Proving Temple's hypothesis for ¹A₁′, ³A₂″ and ¹A₂″ in He₂H₃⁵⁺ (trigonal bipyramid, R = 2.5 bohr)

Two electrons move in the continuum around fixed nuclei: He(1) and He(2) are the poles of a trigonal bipyramid with every edge R, and H(1), H(2) and H(3) go round its equator, where R = 2.5. In atomic units Ĥ = h₁ + h₂ + 1/r₁₂, with h = −∇²/2 − 2/r_He(1) − 2/r_He(2) − 1/r_H(1) − 1/r_H(2) − 1/r_H(3). Energies omit the nuclear repulsion, 3·1/2.5 + 6·2/2.5 + 4/4.082 ≈ 6.980. The point group is D3h, with He(1) at (0, 0, 2.04) and H(1) at (1.44, 0, 0) and the others placed by symmetry. In each of the sectors ¹A₁′ (totally symmetric), ³A₂″ (transforming like z) and ¹A₂″, the levels are E₀ ≤ E₁ ≤ …, with each multiplet counted once. How much repulsion must a bound on E₁ keep for Temple's inequality to bound E₀?

Bounds are rounded outwards (lower ones and ρ down, upper ones up). Gaps and widths come from the printed numbers, and the gaps are rounded up.

For a normalized ψ of K symmetrized correlated Gaussians, λ = ⟨Ĥ⟩ is an upper bound and r = (Ĥ − λ)ψ is the residual. If λ < ρ ≤ E₁, then (Ĥ − E₀)(Ĥ − ρ) ≥ 0, which gives Temple's E₀ ≥ λ − ‖r‖²/(ρ − λ). Even with half its kinetic energy, h is certified to stay above −7.5. So with T the electrons' kinetic energy and any s > 0, Ĥ + c ≥ (T + s)/2 for c = 15 + s/2. Dividing the product by Ĥ + c discounts the residual's short wavelengths, and gives the weighted bound E₀ ≥ λ − μ(ρ + c)/(ρ − λ) for a certified μ ≥ 2⟨r|(T + s)⁻¹|r⟩. Both norms are rounded up far enough to cover the rounding of λ.

The states of h below −1.12 are counted by the eigenvalues above 1 of its Birman–Schwinger kernel. Expanding that in 1925 Sturmians, with a bound on the rest, shows that eigenvalue number 29 is at most 0.981, so there are only 28: 7×a₁′ + 4×a₂″ + 5×e′ + 3×e″ + a₂′. Gaussian orbitals |i⟩ approximate those, and 2×a₂″ + 2×e′ + e″ + 3×a₁′ more, marked °, allow for correlation. Bounds on their residuals prove h ≥ Σ eᵢ|i⟩⟨i| − 1.12(1 − P), where P projects on all 39. These are the main ones used below, with their radius about the centre of charge, their mean inverse distance from each kind of centre (which shows where they sit) and their e:

orbital | √⟨r²⟩ | ⟨1/r_He(1)⟩ | ⟨1/r_H(1)⟩ | e
1a₁′ | 1.99 | 1.01 | 0.46 | −3.777
1a₂″ | 2.11 | 1.12 | 0.42 | −3.711
2a₁′ | 1.69 | 0.62 | 0.65 | −3.033
2a₂″ | 2.1 | 0.60 | 0.48 | −1.986
3a₁′ | 2.7 | 0.38 | 0.44 | −1.931
3a₂″ | 3.4 | 0.42 | 0.31 | −1.706
4a₁′ | 3.6 | 0.41 | 0.32 | −1.505
4a₂″ | 4.3 | 0.33 | 0.28 | −1.149
5a₂″° | 3.3 | 0.64 | 0.35 | −0.967
6a₂″° | 3.4 | 0.93 | 0.37 | −0.465

Without repulsion a configuration has its bare energy, the sum of its e. A state with an electron outside P is only known to lie above −3.777 − 1.12 = −4.897, a ceiling on every bound from these orbitals. Bazley's projection restores part of the repulsion: by Cauchy–Schwarz, 1/r₁₂ is at least the operator that is (Q r₁₂ Q)⁻¹ on a set Q of configurations and 0 elsewhere, so that replacement lowers every level. A bound is set either by an eigenvalue of the matrix inside Q or by something left outside. Q starts from the lowest two configurations. Each later step adds the lowest one outside if that holds the bound down, and otherwise the one that gains most at that step. The first few give a certificate: with their bare energies D on a diagonal and a rounded matrix M ≥ Q r₁₂ Q, completing squares in D + M⁻¹ − x leaves as many negative ones as there are eigenvalues below x. That is done with the exact M⁻¹ and shown rounded, without terms under 0.0005, and rounding M and x can leave it a little below the table's row for the same configurations. The conclusions use each table's last row, and not these short certificates. Each table also shows how far below λ the two bounds on E₀ fall with that ρ, rounded up.

¹A₁′ has 10·11/2 (a₁′⊗a₁′) + 6·7/2 (a₂″⊗a₂″) + 7·8/2 (e′⊗e′) + 4·5/2 (e″⊗e″) + 1·2/2 (a₂′⊗a₂′) = 115 configurations. With K = 64 (41 s), λ = −7.215838, ‖r‖² = 0.239, s = 5, c = 17.5 and μ = 3.47×10⁻⁵.

added to Q | its bare energy | ρ set by | ρ | ρ − λ | Temple gap | weighted gap
nothing |  | (1a₂″)² | −7.422 | −0.206162 | no bound | no bound
(1a₁′)² | −3.777 − 3.777 = −7.554 | Q's matrix | −7.147 | 0.068838 | 3.48 | 0.005219
(1a₂″)² | −3.711 − 3.711 = −7.422 | 1a₁′ 2a₁′ | −6.810 | 0.405838 | 0.589 | 0.000915
1a₁′ 2a₁′ | −3.777 − 3.033 = −6.810 | Q's matrix | −6.684 | 0.531838 | 0.450 | 0.000706
(2a₁′)² | −3.033 − 3.033 = −6.066 | Q's matrix | −6.675 | 0.540838 | 0.442 | 0.000695
1a₂″ 3a₂″ | −3.711 − 1.706 = −5.417 | Q's matrix | −6.670 | 0.545838 | 0.438 | 0.000689
1a₁′ 3a₁′ | −3.777 − 1.931 = −5.708 | Q's matrix | −6.664 | 0.551838 | 0.434 | 0.000682
all 115 |  | Q's matrix | −6.622 | 0.593838 | 0.403 | 0.000636

In this order it takes one configuration to lift ρ above λ. For the first three, with x = −6.691:

rows of M | rows of M⁻¹, to four decimals | diagonal of D + M⁻¹ − x
2.47  −1.27  0.16 | 0.5513  0.2917  0.0550 | −0.3117
−1.27  2.54  −0.74 | 0.2917  0.5883  0.1675 | −0.1427
0.16  −0.74  2.32 | 0.0550  0.1675  0.4807 | 0.3617

The quadratic form is about 0.362(v₃ + 0.152v₁ + 0.463v₂)² − 0.320(v₁ − 0.831v₂)² + 0.0010v₂². Outside Q nothing is below (2a₁′)² at −6.066, so E₁ ≥ −6.691, against the table's −6.684.

³A₂″ has 10·6 (a₁′⊗a₂″) + 7·4 (e′⊗e″) = 88 configurations. With K = 64 (43 s), λ = −7.210019, ‖r‖² = 0.197, s = 5, c = 17.5 and μ = 1.32×10⁻⁵.

added to Q | its bare energy | ρ set by | ρ | ρ − λ | Temple gap | weighted gap
nothing |  | 1a₂″ 2a₁′ | −6.744 | 0.466019 | 0.423 | 0.000305
1a₁′ 1a₂″ | −3.777 − 3.711 = −7.488 | 1a₂″ 2a₁′ | −6.744 | 0.466019 | 0.423 | 0.000305
1a₂″ 2a₁′ | −3.711 − 3.033 = −6.744 | Q's matrix | −6.359 | 0.851019 | 0.232 | 0.000173
2a₁′ 2a₂″ | −3.033 − 1.986 = −5.019 | Q's matrix | −6.351 | 0.859019 | 0.230 | 0.000172
1a₁′ 2a₂″ | −3.777 − 1.986 = −5.763 | Q's matrix | −6.344 | 0.866019 | 0.228 | 0.000171
2a₁′ 3a₂″ | −3.033 − 1.706 = −4.739 | Q's matrix | −6.341 | 0.869019 | 0.227 | 0.000170
2a₁′ 5a₂″° | −3.033 − 0.967 = −4.000 | Q's matrix | −6.340 | 0.870019 | 0.227 | 0.000170
all 88 |  | Q's matrix | −6.329 | 0.881019 | 0.224 | 0.000168

Dropping the repulsion already gives ρ > λ. For the first three, with x = −6.353:

rows of M | rows of M⁻¹, to four decimals | diagonal of D + M⁻¹ − x
3.78  −0.60  0.00 | 0.2744  0.0619  0.0097 | −0.8606
−0.60  2.73  −0.44 | 0.0619  0.3897  0.0610 | −0.0013
0.00  −0.44  2.81 | 0.0097  0.0610  0.3654 | 1.6994

The quadratic form is about 1.699(v₃ + 0.006v₁ + 0.036v₂)² − 0.861(v₁ − 0.071v₂)² + 0.0009v₂². Outside Q nothing is below 1a₁′ 2a₂″ at −5.763, so E₁ ≥ −6.353, against the table's −6.351.

¹A₂″ has 10·6 (a₁′⊗a₂″) + 7·4 (e′⊗e″) = 88 configurations. With K = 64 (41 s), λ = −6.59272, ‖r‖² = 0.269, s = 5, c = 17.5 and μ = 0.000110.

added to Q | its bare energy | ρ set by | ρ | ρ − λ | Temple gap | weighted gap
nothing |  | 1a₂″ 2a₁′ | −6.744 | −0.15128 | no bound | no bound
1a₁′ 1a₂″ | −3.777 − 3.711 = −7.488 | Q's matrix | −6.674 | −0.08128 | no bound | no bound
1a₂″ 2a₁′ | −3.711 − 3.033 = −6.744 | Q's matrix | −6.200 | 0.39272 | 0.685 | 0.00317
1a₁′ 2a₂″ | −3.777 − 1.986 = −5.763 | Q's matrix | −6.176 | 0.41672 | 0.646 | 0.00299
1a₂″ 4a₁′ | −3.711 − 1.505 = −5.216 | Q's matrix | −6.170 | 0.42272 | 0.637 | 0.00295
1a₁′ 4a₂″ | −3.777 − 1.149 = −4.926 | Q's matrix | −6.166 | 0.42672 | 0.631 | 0.00293
1a₁′ 6a₂″° | −3.777 − 0.465 = −4.242 | Q's matrix | −6.162 | 0.43072 | 0.625 | 0.00290
all 88 |  | Q's matrix | −6.118 | 0.47472 | 0.567 | 0.00264

In this order it takes two configurations to lift ρ above λ. For the first three, with x = −6.177:

rows of M | rows of M⁻¹, to four decimals | diagonal of D + M⁻¹ − x
1.229  −0.446  −0.013 | 0.8826  0.1883  0.0527 | −0.4284
−0.446  2.277  −0.667 | 0.1883  0.5150  0.1330 | −0.0520
−0.013  −0.667  2.601 | 0.0527  0.1330  0.4188 | 0.8328

The quadratic form is about 0.833(v₃ + 0.063v₁ + 0.160v₂)² − 0.432(v₁ − 0.417v₂)² + 0.0017v₂². Outside Q nothing is below 1a₂″ 3a₁′ at −5.642, so E₁ ≥ −6.177, against the table's −6.176.

Below, E₀ is enclosed by λ and the smallest gap. Separate Ritz calculations bound E₁ from above. The width of E₀'s enclosure is given relative to the ionization energy (the ion's ground energy, from a separate trial function, less this level's upper bound: −3.776 + 7.215 = 3.439 for ¹A₁′, −3.776 + 7.210 = 3.434 for ³A₂″, −3.776 + 6.592 = 2.816 for ¹A₂″).

sector | leading configurations of E₀ → E₁ (uncertified) | E₀ | width | E₁ | E₁ − E₀
¹A₁′ | (1a₁′)² (59%) → (1a₂″)² (37%) | [−7.216474, −7.215838] | 0.018% | [−6.622, −6.583] | [0.593, 0.634]
³A₂″ | 1a₁′ 1a₂″ (99%) → 1a₂″ 2a₁′ (98%) | [−7.210187, −7.210019] | 0.0049% | [−6.329, −6.322] | [0.881, 0.889]
¹A₂″ | 1a₁′ 1a₂″ (70%) → 1a₂″ 2a₁′ (65%) | [−6.59536, −6.59272] | 0.094% | [−6.118, −6.047] | [0.474, 0.549]

The second Ritz value of ψ's Gaussians, −6.317 in ³A₂″, is above E₁ and would be a false ρ. The lowest triplet is ³A₂″, as the same methods give ³A₁′ ≥ −6.384, ³E′ ≥ −6.035, ³E″ ≥ −5.972 and at least −4.901 in every other sector.